Is there a gap in a weighted Fredkin chain?

Each site of an infinite chain has the states |u⟩, |d⟩, and H = Σhᵢ, where hᵢ acts on 3 consecutive sites as P₁ + 2P₂, with orthogonal projectors on
P₁: 2|udu⟩ − 3|uud⟩
P₂: 2|dud⟩ − 3|udd⟩
Bound Δ, the infimum of the positive spectrum over all finite defects and domain walls between zero-energy states.

All bounds are rounded outwards (lower ones down, upper ones up). The percentage width comes from the printed bounds, as does the percentage after “at least”, which is rounded down.

The moves conserve the count N(d). Up to period 3, the repeating patterns on which no term acts are u and d.

Upper bounds. H maps a finite defect in such patterns only to other shapes and positions of it, and any positive level among these is at least Δ (z is the Bloch phase per step, tried at ±1). A search of hundreds of defects for low levels gave these examples:
- …ddd u ddd… only hops, in steps of 1. On it 13H = 26 − 12z − 12z⁻¹. At z = 1 this is 2/13.
- …uuu d uuu… only hops, in steps of 1. On it 13H = 13 − 6z − 6z⁻¹. At z = 1 this is 1/13.

On 4 sites, h₁+h₂ splits the strings on which it acts into connected classes:
uuud uudu uduu: [[9,−6,0], [−6,13,−6], [0,−6,4]]/13, eigenvalues 0, 7/13, 19/13
uudd udud: [[27,−18], [−18,12]]/13, eigenvalues 0, 3
uddu duud dudu: [[18,0,−12], [0,9,−6], [−12,−6,12]]/13, characteristic polynomial x(169x² − 507x + 306), eigenvalues 0, (39 − 3√33)/26, (39 + 3√33)/26
uddd dudd ddud: [[18,−12,0], [−12,26,−12], [0,−12,8]]/13, eigenvalues 0, 14/13, 38/13

On 5 sites, h₁+h₂+h₃ has these classes:
uuuud uuudu uuduu uduuu: [[9,−6,0,0], [−6,13,−6,0], [0,−6,13,−6], [0,0,−6,4]]/13, characteristic polynomial x(x − 1)(169x² − 338x + 97), eigenvalues 0, (13 − 6√2)/13, 1, (13 + 6√2)/13
uuudd uudud uuddu uduud ududu: [[27,−18,0,0,0], [−18,21,0,−6,0], [0,0,27,0,−18], [0,−6,0,13,−6], [0,0,−18,−6,16]]/13, eigenvalues 0, 0.359, 1.21, 3.13, 3.30
uuddd ududd uddud duudd dudud: [[27,−18,0,0,0], [−18,30,−12,0,0], [0,−12,26,0,−12], [0,0,0,27,−18], [0,0,−12,−18,20]]/13, eigenvalues 0, 0.669, 2.04, 3.34, 3.96
udduu duuud duudu duduu: [[18,0,0,−12], [0,9,−6,0], [0,−6,13,−6], [−12,0,−6,12]]/13, characteristic polynomial x(169x³ − 676x² + 777x − 234), eigenvalues 0, 0.472, 1.34, 2.19
udddu duddu dduud ddudu: [[18,−12,0,0], [−12,26,0,−12], [0,0,9,−6], [0,−12,−6,12]]/13, characteristic polynomial x(169x³ − 845x² + 1176x − 468), eigenvalues 0, 0.704, 1.32, 2.97
udddd duddd ddudd dddud: [[18,−12,0,0], [−12,26,−12,0], [0,−12,26,−12], [0,0,−12,8]]/13, characteristic polynomial x(x − 2)(169x² − 676x + 388), eigenvalues 0, (26 − 12√2)/13, 2, (26 + 12√2)/13

Lower bounds. Let εₘ be the least nonzero level of m consecutive terms with open ends. Terms more than 2 apart commute, so their products are ≥ 0, and ‖h‖ ≤ 2. Squaring the block and adding its translates, as Knabe did, then gives Δ ≥ (mεₘ − 2² × 2)/(m − 2), which no length below makes positive. More flexibly, a semidefinite program makes Σᵢⱼhᵢhⱼ/(m − |i − j|) − γΣhᵢ/m + Y⊗1 − 1⊗Y ≥ 0 on the block, where Y acts on the excited states of m − 1 terms, within each class of strings that they connect. Over all translates Y cancels and only distant products are missing, so H² ≥ γH and Δ ≥ γ.
m | largest matrix | εₘ ≥ | in the class of | unknowns in Y | γ | seconds
3 | 5 | 0.3472 | uuuud | 10 | fails (≈ −0.78) | 0.01
4 | 9 | 0.2532 | uuuuud | 44 | fails (≈ −0.079) | 0.02
5 | 14 | 0.1914 | uuuuddd | 168 | fails (≈ −0.012) | 0.03
6 | 28 | 0.1593 | uuuuuddd | 636 | 0.0275 | 0.2
7 | 48 | 0.1305 | uuuuudddd | 2322 | 0.0366 | 3
8 | 90 | 0.1178 | uuuuuudddd | 8564 | 0.0396 | 62
9 | 165 | 0.1015 | uuuuuuddddd | – | not run | 0.1

What mattered at m = 6. Each version of that inequality is limited by a worst block state (uncertified), whose products at distance 0, 1, … add up to about the best γ, in units of its energy. With Y = 0 it has 6, 18, 13, 38, 7, 18% of its energy on successive terms, whereas Y forces equal shares.
version | % of its energy in the leading parts of h | products by distance | γ
Y = 0 | P₂: 96, P₁: 4 | 1.961, −0.710, −1.635, 0.037, 0.038, 0.001 | none
no products beyond distance 2 | P₂: 87, P₁: 13 | 1.871, −0.464, −1.631 | none
full | P₁: 80, P₂: 20 | 1.1983, −0.2955, −0.9352, 0.0452, 0.0132, 0.0015 | 0.0275

So 0.0396 ≤ Δ ≤ 1/13, a width of 49% of the upper bound. The level ε₉ exceeds Δ by at least 31%.